Ground-state bootstrap of a chain of quartic oscillators

On the whole of ℝ³, with ħ = 1, H = 0.5p_x² + 0.125p_y² + 0.5p_z² + V and
  V = 0.1(x⁴ + y⁴ + z⁴) + x²y² + 0.25yz.
Bound the ground energy E₀ on both sides.

Bounds, including derived ones, are rounded outwards (lower ones down, upper ones up). Widths and growth factors come from the printed numbers, and keep two significant digits.

Expanded, V = 0.1x⁴ + x²y² + 0.1y⁴ + 0.1z⁴ + 0.25yz. The ground state is invariant under x → −x and (y, z) → (−y, −z). The partial derivatives of V are
  V_x = 0.4x³ + 2xy²
  V_y = 2x²y + 0.4y³ + 0.25z
  V_z = 0.4z³ + 0.25y
Stationarity, ⟨[H, O]⟩ = 0, gives
  O = xp_x: ⟨p_x²⟩ = 0.4⟨x⁴⟩ + 2⟨x²y²⟩
  O = yp_y: ⟨p_y²⟩ = 8⟨x²y²⟩ + 1.6⟨y⁴⟩ + ⟨yz⟩
  O = zp_z: ⟨p_z²⟩ = 0.4⟨z⁴⟩ + 0.25⟨yz⟩
  O = 4yp_z − zp_y: −2⟨x²yz⟩ − 0.4⟨y³z⟩ + 1.6⟨yz³⟩ + ⟨y²⟩ − 0.25⟨z²⟩ = 0
So E₀ = ⟨ε⟩, with ε = 0.3x⁴ + 3x²y² + 0.3y⁴ + 0.3z⁴ + 0.5yz.

Every state has ⟨O†O⟩ ≥ 0, and the ground state also has ⟨O†[H, O]⟩ ≥ 0, as O cannot lower its energy. For O = ∂_x + W, with a polynomial W, these are ⟨P⟩ ≥ 0 and ⟨N⟩ ≥ 0, where
  P = xV_x + W² − W_x, N = ½V_xx − 2WV_x + 0.5W_x² + 0.125W_y² + 0.5W_z², and likewise in the other variables, with their own ⟨p²⟩ from above as the first term of P.

From below:
  O = ∂_x + 0.7x: P₁ = 0.4x⁴ + 2x²y² + 0.49x² − 0.7
  O = ∂_y + 1.3y + 0.3z: P₂ = 8x²y² + 1.6y⁴ + 1.69y² + 1.78yz + 0.09z² − 1.3
  O = ∂_z + 0.3y + 0.6z: P₃ = 0.4z⁴ + 0.09y² + 0.61yz + 0.36z² − 0.6
  ε − 0.5P₁ − 0.125P₂ − 0.5P₃ = 0.1x⁴ + x²y² + 0.1y⁴ + 0.1z⁴ − 0.245x² − 0.25625y² − 0.0275yz − 0.19125z² + 0.8125
This equals 0.51 + 0.82x²y² + vᵀGv, where the positive pivots of G's Gaussian elimination show that it is a sum of squares:
  v = (z², yz, y², x², 1), G = [0.1, 0, −0.006, 0, −0.095625; 0, 0.012, 0, 0, −0.01375; −0.006, 0, 0.1, 0.09, −0.128125; 0, 0, 0.09, 0.1, −0.1225; −0.095625, −0.01375, −0.128125, −0.1225, 0.3025], pivots ≈ 0.10, 0.012, 0.10, 0.019, 0.015
Hence E₀ ≥ 0.51.

From above:
  O = ∂_x + 1.7x: N₄ = −1.36x⁴ − 6.8x²y² + 0.6x² + y² + 1.445
  O = ∂_y + 3.5y: N₅ = −14x²y² − 2.8y⁴ + x² + 0.6y² − 1.75yz + 1.53125
  O = ∂_z + 1.3z: N₆ = −1.04z⁴ − 0.65yz + 0.6z² + 0.845
  −ε − 0.28N₄ − 0.15N₅ − 0.37N₆ = 0.0808x⁴ + 1.004x²y² + 0.12y⁴ + 0.0848z⁴ − 0.318x² − 0.37y² + 0.003yz − 0.222z² − 0.9469375
This equals −1.42 + 0.81x²y² + vᵀGv:
  v = (z², yz, y², x², 1), G = [0.0848, 0, −0.004, 0, −0.111; 0, 0.008, 0, 0, 0.0015; −0.004, 0, 0.12, 0.097, −0.185; 0, 0, 0.097, 0.0808, −0.159; −0.111, 0.0015, −0.185, −0.159, 0.4730625], pivots ≈ 0.085, 0.0080, 0.12, 0.0023, 0.014
Hence E₀ ≤ 1.42.

Give weight 1 to x, y and z and weight 2 to each momentum. Both conditions, for all O up to a total weight, and stationarity, for products of two such O, form a semidefinite program in the moments. Its least and greatest ⟨H⟩ bound E₀, and its duals are checked exactly. The width between the bounds is relative to the zero-point energy, E₀ − min V ≈ 0.959.

constraints | free moments | lower | upper | width | seconds
⟨V⟩ with position moments only | 13 | −0.0782 | none | — | 0.04
weight 2, without ⟨O†[H, O]⟩ ≥ 0 | 12 | 0.572 | none | — | 0.05
weight 2 (13 operators) | 12 | 0.572 | 1.390 | 0.85 | 0.08
weight 3 (32 operators) | 32 | 0.8773 | 0.919 | 0.043 | 0.2
weight 4 (71 operators) | 65 | 0.880819 | 0.88155 | 7.6×10⁻⁴ | 1
weight 5 (140 operators) | 129 | 0.88084188 | 0.8808438 | 2.0×10⁻⁶ | 9
weight 6 (259 operators) | 225 | 0.880842060 | 0.880842074 | 1.5×10⁻⁸ | 84

Trial states give E₀ ≤ 0.899 (Hartree product) and E₀ ≤ 0.880842063 (24 oscillator states a variable). The bootstrap's upper bound passes the first at weight 4.

With constraints left out at weight 4, each bound's distance from the opposite end of the best interval, [0.880842060, 0.880842063], grows by the factor in brackets:

restriction | lower | upper
no product of two momenta | 0.88062 (×9.6) | 0.88170 (×1.2)
no O above weight 2 mixes variables | 0.869 (×510) | 0.942 (×86)
⟨O†[H, O]⟩ ≥ 0 only to weight 3, stationarity kept | 0.8773 (×150) | 0.919 (×54)
⟨O†O⟩ only to weight 3 | 0.8778 (×130) | 0.896 (×21)
no O of weight 4 acts on x | 0.8795 (×58) | 0.906 (×36)

The same constraints bound other means. The further columns are uncertified.

mean of | certified at weight 4 | a loose optimum at weight 2, without ⟨O†[H, O]⟩ ≥ 0 | Hartree product state
x² | [0.5100, 0.5119] | 0.73 | 0.50
y² | [0.2455, 0.2470] | 0.44 | 0.22
z² | [0.6302, 0.6323] | 0.93 | 0.62
x²y² | [0.10362, 0.10416] | 0 within 10⁻⁴ | 0.11
yz | [−0.0582, −0.0569] | −0.20 | 0 within 10⁻⁴
x²z² | [0.3197, 0.3235] | 0.68 | 0.31
x⁴ | [0.7398, 0.7431] | 0.86 | 0.70
p_x² | [0.50408, 0.50459] | 0.34 | 0.50

The covariance of x² and y² is in [−0.0229, −0.0210], so they are anticorrelated. The variance of x is at least 0.51, so the dipole sum rule makes its polarizability at least 4 × 0.51² ≥ 1.040. The harmonic approximation min V + ½Σω, with min V ≈ −0.0781 and ω ≈ 0.401, 0.881, 1.118, gives 1.1219, which is provably too high.